Sturmian bounds for H₆⁵⁺ as a piece of the face-centred cubic lattice

Nuclei 1–6, each of charge 1, are fixed at (0,0,0), (0,1,1), (0,2,0), (1,0,1), (1,2,1) and (2,1,1), in units of 3/√2. An electron in ℝ³, at distances r₁, …, r₆ from them, has H = −½Δ − 1/r₁ − … − 1/r₆ in atomic units. We enclose its ground energy E.

Bounds are rounded outwards (lower ones down, upper ones up), and the ratios Mv/v up for E's lower bound and down for its upper one. Gaps and percentages of −E come from the printed bounds.

The point group Cs makes the sites within {1,3} and {4,5} equivalent. The table gives the distances Rᵢⱼ, the potential of the other charges Zⱼ, and ⟨H⟩ (rounded up) in each nucleus's own 1s orbital. Distances, overlaps and matrices are shown rounded, but used unrounded.
site | to 1 | to 2 | to 3 | to 4 | to 5 | to 6 | Σ Zⱼ/Rᵢⱼ | 1s energy
1 | 0 | 3 | 4.24 | 3 | 5.20 | 5.20 | 1.29 | −1.78
2 | 3 | 0 | 3 | 3 | 3 | 4.24 | 1.57 | −2.05
4 | 3 | 3 | 5.20 | 0 | 4.24 | 3 | 1.43 | −1.91
6 | 5.20 | 4.24 | 5.20 | 3 | 3 | 0 | 1.29 | −1.78
Site 2 gives E ≤ −2.05, and merging all 6 units of charge gives E ≥ −18.

In the inner product of −½Δ + k²/2, k/rᵢ = Σₙ Pᵢₙ/n, where Pᵢₙ projects on the n² Sturmians of shell n about site i (hydrogen orbitals, all with exponent k). So H ≥ −k²/2 exactly when K = Σ ZᵢPᵢₙ/n is at most k (Birman–Schwinger). Past shell N, replacing 1/n by 1/(N+1) raises K and gives a lower bound on E, while replacing it by 0 gives an upper bound. As Σₙ Pᵢₙ = 1, either leaves a finite matrix.

For N = 1, K ≤ 3 + ½Σ ZᵢPᵢ₁, and that sum's nonzero eigenvalues are those of Mᵢⱼ = S(Rᵢⱼ)Zⱼ, with the overlap S(R) = (1+kR)e^(−kR). For a positive v, the top one lies between the least and greatest (Mv)ᵢ/vᵢ (Collatz–Wielandt). At k = 3.55, S(3) = 0.00028 and the rest are under 0.0005. With v = 1 the greatest ratio is 1.002. So K ≤ 3 + 1.002/2 ≤ 3.55, and E ≥ −6.30125.
For the upper bound, K ≥ Σ ZᵢPᵢ₁. At k = 1.3, S(3) = 0.099, S(4.24) = 0.026 and S(5.20) = 0.0090. Here are M, with its columns summed over equivalent sites, and a v:
M | 1,3 | 2 | 4,5 | 6 | v | Mv/v
1 | 1.026 | 0.099 | 0.108 | 0.009 | 4 | 1.319
2 | 0.198 | 1 | 0.198 | 0.026 | 6 | 1.315
4 | 0.108 | 0.099 | 1.026 | 0.099 | 5 | 1.311
6 | 0.018 | 0.026 | 0.198 | 1 | 4 | 1.305
So K reaches 1.305 ≥ 1.3, and E ≤ −0.845.

More shells, with k tuned, give these bounds in interval arithmetic. Only functions invariant under Cs are needed, as the ground state is positive.
N | functions | tail 6/(N+1) | lower | upper | gap/(−E) | time
1 | 4 | 3 | −6.13 | −0.85 | 241% | 20 ms
2 | 18 | 2 | −3.58 | −1.20 | 108% | 20 ms
3 | 48 | 3/2 | −2.63 | −1.60 | 47% | 20 ms
4 | 100 | 6/5 | −2.33 | −1.92 | 19% | 30 ms
6 | 294 | 6/7 | −2.228 | −2.161 | 3.1% | 80 ms
8 | 648 | 2/3 | −2.212 | −2.185 | 1.2% | 0.4 s
11 | 1584 | 1/2 | −2.2053 | −2.1954 | 0.45% | 2.5 s
From N = 6 to 11 the gap falls like N^−3.2. The upper bound passes site 2's −2.05 by N = 6. An uncertified Ritz calculation in 294 Gaussians gives −2.2016.

A cut only misprices the weight beyond it. Here, uncertified, are the N = 11 trial state's weights ⟨Pᵢₙ⟩ in percent, the Gaussians' ⟨1/rᵢ⟩ = −∂E/∂Zᵢ, and the same derivative of the N = 2 lower bound.
site | n=1 | 2 | 3 | 4 | 5 | 6 | 7 | n>7 | ⟨1/rᵢ⟩ | at N=2
1 | 3.3 | 8.3 | 20.2 | 30.5 | 22.5 | 7.8 | 2.7 | 4.7 | 0.355 | 1.09
2 | 31.4 | 29.1 | 21.1 | 11.7 | 4.0 | 0.9 | 0.6 | 1.2 | 0.717 | 1.42
4 | 9.0 | 14.3 | 23.1 | 26.8 | 16.8 | 5.1 | 1.6 | 3.3 | 0.441 | 1.20
6 | 2.2 | 5.7 | 14.6 | 26.0 | 26.7 | 14.6 | 4.3 | 5.9 | 0.315 | 1.04
So ⟨−½Δ⟩ ≈ −2.202 + 2×0.355 + 0.717 + 2×0.441 + 0.315 ≈ 0.42. Cutting only some sites from 8 shells to 2 drops the lower bound from −2.212 to −2.532 for {1,3} (15% of −E), −2.461 for {4,5} (11%), −2.382 for {6} (7.7%) and −2.258 for {2} (2.1%).

Taking one nucleus away, with the others fixed, releases its repulsion less the rise in E:
removed | N | new E | repulsion lost | net energy released
1 | 10 | [−1.906, −1.894] | [1.2872, 1.2873] | [0.975, 0.998]
2 | 10 | [−1.746, −1.729] | [1.5690, 1.5691] | [1.092, 1.120]
4 | 8 | [−1.875, −1.849] | [1.4281, 1.4282] | [1.071, 1.108]
6 | 13 | [−1.9255, −1.9204] | [1.2872, 1.2873] | [1.002, 1.018]
These bounds don't decide whether losing 2 or 4 releases most.